Weighted cluster bounds for the Hubbard model on the dimerized chain at n = 5/8

Spin-½ electrons move on an infinite one-dimensional lattice with sites A and B in each cell. Each cell's bonds, with the far end's cell offset in brackets, are of two types:
  α (strong): A–B, with t = 1
  β (weak): B–A(1), with t = 0.8
Each site has two bonds.

  H = −Σ_bonds t T_ij + Σ_sites U d_i,

with T_ij = Σ_σ (c†_iσ c_jσ + h.c.), n_i = n_i↑ + n_i↓ and d_i = n_i↑ n_i↓. Here U = 1. There are n = 5/8 electrons per site, or 5/4 per cell, and e is the ground-state energy per site. How well do clusters of 2 to 8 sites, and stars, bound e from below?

Bounds are rounded outwards (lower ones down, upper ones up), and levels are rounded down unless marked “about”. Unless stated otherwise, gaps and percentages come from the printed numbers.

Single bonds. Sharing each site's terms equally among its bonds writes H − μ Σ n_i, with μ = −1.5, as a sum of two-site operators h.
  α, 1 per cell: h = −T_12 + 0.5(d_1 + d_2) + 0.75(n_1 + n_2). Its covalent and even ionic singlets form [[1.5, −2], [−2, 2]]. With N = 0 to 4 electrons the lowest levels are 0, −0.25, 1.75 − 0.25√65 ≥ −0.2656, 1.75 and 4.
  β, 1 per cell: h = −0.8 T_12 + 0.5(d_1 + d_2) + 0.75(n_1 + n_2). Its covalent and even ionic singlets form [[1.5, −1.6], [−1.6, 2]]. The levels are 0, −0.05, 1.75 − 0.05√1049 ≥ 0.1305, 1.95 and 4.
A cell has ⟨Σ n_i⟩ = 1.25, so e ≥ [−0.2656 − 0.05 − 1.5 × 1.25]/2 = −1.0953.

Stars. Give each site its own terms, with μ = −0.2, and half of each of its bonds. Its neighbours then enter through a single orbital 2, with hopping ½√(Σt²).
  Σt² = 1² + 0.8², so h = −√0.41 T_12 + d_1 + 0.2 n_1, with lowest levels 0, 0.1 − 0.1√42 ≥ −0.5481, −0.9807, 0.8 − 0.1√77 ≥ −0.0775 and 1.4 for N = 0 to 4.
So e ≥ [2 × (−0.9807) − 0.2 × 1.25]/2 = −1.1057.

Upper bounds come from trial states. Uncorrelated sites, filled at random so as to minimize just the on-site terms, have energy 0. A Hartree–Fock state with no appreciable local spins and about equal densities on all sites gives e ≤ −0.8576. Matrix-product states of bond dimension 16, 40 and 100 give e ≤ −0.8665, −0.8697 and −0.8703. A gap is the distance from a lower bound to −0.8703, relative to the energy 0.8703 gained over the uncorrelated sites.

Anderson's clusters. Averaging a ground state over the lattice's symmetries keeps its energy and gives equivalent terms equal means. All sites are equivalent. So if a cluster operator h has the same total coefficient, for each type of term, as one cell of H − μ Σ n_i, then 2e − 1.25μ = ⟨h⟩, which is at least the lowest level λ of h over all sectors of particle number and Sᶻ. Each bound has its own best μ, and a cluster's means refer to a mixture of the lowest states of h with the right density. The table gives the lower bound on e when each total is shared equally, and when the shares are optimized. Sites are named by position, so B1 is site B of cell 1.
row | sites | bonds | largest sector | equal weights | optimized | gap | seconds
(a) | A0 B0 A1 | 1α 1β | 9 | −1.1015 | −1.0395 | 19% | <0.1
(b) | A0 B0 A1 B1 | 2α 1β | 36 | −1.0056 | −0.9413 | 8.2% | <0.1
(c) | A0 B0 A1 B1 A2 | 2α 2β | 100 | −0.9545 | −0.9142 | 5.0% | 0.3
(d) | A0 B0 A1 B1 A2 B2 | 3α 2β | 400 | −0.9595 | −0.9080 | 4.3% | 0.4
(e) | A0 B0 A1 B1 A2 B2 A3 | 3α 3β | 1225 | −0.9359 | −0.8978 | 3.2% | 2
(f) | A0 B0 A1 B1 A2 B2 A3 B3 | 4α 3β | 4900 | −0.9222 | −0.8891 | 2.2% | 9
With equal weights (d) loses to some smaller cluster. Optimized, (c) with 5 sites beats every equal-weight row.

Number the sites as listed, from 1. Row (a) has bonds α 12, β 23. Its optimized weights, at μ = −1.5, round to
  h = −T_12 − 0.8 T_23 + 0.45 d_1 + 1.23 d_2 + 0.32 d_3 + 0.86 n_1 + 1.44 n_2 + 0.7 n_3.
With 0, 1, 2, … electrons the lowest levels are about 0.00, −0.205, −0.204, 0.69, 1.77, 4.59, 8.00. The proved minimum gives e ≥ [−0.2055 − 1.5 × 1.25]/2 ≥ −1.0403. A separate certificate, not shown, has less rounded coefficients, and its own minimum over all particle numbers gives −1.0395.

Row (c) has bonds α 12 34, β 23 45. Its optimized weights, at μ = −0.8, round to
  h = −0.35 T_12 − 0.65 T_34 − 0.55 T_23 − 0.25 T_45 + 0.02 d_1 + 0.57 d_2 + 0.86 d_3 + 0.58 d_4 − 0.03 d_5 + 0.19 n_1 + 0.38 n_2 + 0.5 n_3 + 0.4 n_4 + 0.13 n_5.
The levels are about 0.00, −0.48, −0.819, −0.828, −0.828, −0.61, −0.36, 0.40, 1.37, 3.14, 5.20. The proved minimum gives e ≥ [−0.8284 − 0.8 × 1.25]/2 = −0.9142.

Row (d) has bonds α 12 34 56, β 23 45. Its optimized weights, at μ = −0.89, round to
  h = −0.39(T_12 + T_56)/2 − 0.61 T_34 − 0.8(T_23 + T_45)/2 + 0.16(d_1 + d_6)/2 + 0.66(d_2 + d_5)/2 + 1.18(d_3 + d_4)/2 + 0.24(n_1 + n_6)/2 + 0.58(n_2 + n_5)/2 + 0.96(n_3 + n_4)/2.
The levels are about 0.00, −0.39, −0.674, −0.704, −0.703, −0.57, −0.41, −0.01, 0.44, 1.25, 2.13, 3.74, 5.56. The proved minimum gives e ≥ [−0.7041 − 0.89 × 1.25]/2 = −0.9083. A separate certificate with less rounded coefficients gives −0.9080.

Row (e) has bonds α 12 34 56, β 23 45 67. In its certificate, at μ = −0.68, h is the sum over rows of the coefficient times the average of the operators.
operators | equal share | mean at equal shares (uncertified) | optimized coefficient, rounded
T_ij on α bonds, total −1:
  T_12 | 1/3 | 1.20 | −0.14
  T_34 | 1/3 | 1.06 | −0.51
  T_56 | 1/3 | 1.33 | −0.35
T_ij on β bonds, total −0.8:
  T_23 | 1/3 | 1.16 | −0.27
  T_45 | 1/3 | 0.92 | −0.42
  T_67 | 1/3 | 1.03 | −0.11
d_i, total 2:
  d_1 | 1/7 | 0.04 | 0.05
  d_2 | 1/7 | 0.12 | 0.23
  d_3 | 1/7 | 0.09 | 0.45
  d_4 | 1/7 | 0.07 | 0.54
  d_5 | 1/7 | 0.09 | 0.44
  d_6 | 1/7 | 0.12 | 0.26
  d_7 | 1/7 | 0.02 | 0.03
n_i, total 1.36:
  n_1 | 1/7 | 0.52 | 0.03
  n_2 | 1/7 | 0.76 | 0.15
  n_3 | 1/7 | 0.66 | 0.32
  n_4 | 1/7 | 0.60 | 0.37
  n_5 | 1/7 | 0.69 | 0.3
  n_6 | 1/7 | 0.77 | 0.18
  n_7 | 1/7 | 0.38 | 0.01
The levels are about 0.00, −0.42, −0.74, −0.86, −0.944, −0.949, −0.938, −0.81, −0.67, −0.30, 0.14, 0.92, 1.80, 3.18, 4.72. The proved minimum gives e ≥ [−0.9486 − 0.68 × 1.25]/2 = −0.8993. A separate certificate with less rounded coefficients gives −0.8978. Equal weights let ⟨n_6⟩ exceed ⟨n_7⟩ by 0.39, and the optimum brings both to about 0.63.

Reweighting (e) gains 0.0381, or 58% of its gap at equal weights. By the unrounded bounds of separate runs, reweighting only n_i gives 50% of that gain, only d_i gives 42% and only T_ij gives 15%. Reweighting all but n_i gives 58%, all but d_i gives 83% and all but T_ij gives 54%.

The gap 0.0275 of (e) splits among the terms of H by the difference of their uncertified means:
term | coefficient per site | mean in the bound | in the best trial state | part of the gap
T_ij on α bonds | −0.5 | 1.117 | 1.094 | 0.012
T_ij on β bonds | −0.4 | 1.032 | 0.991 | 0.016
d_i | 1 | 0.0733 | 0.0732 | −0.0001

Result: −0.8891 ≤ e ≤ −0.8703, a gap of 2.2%. The lower bound comes from row (f), by a separate certificate that is not shown. The best mean-field energy found, −0.8576, is too high by 0.0127 to 0.0315.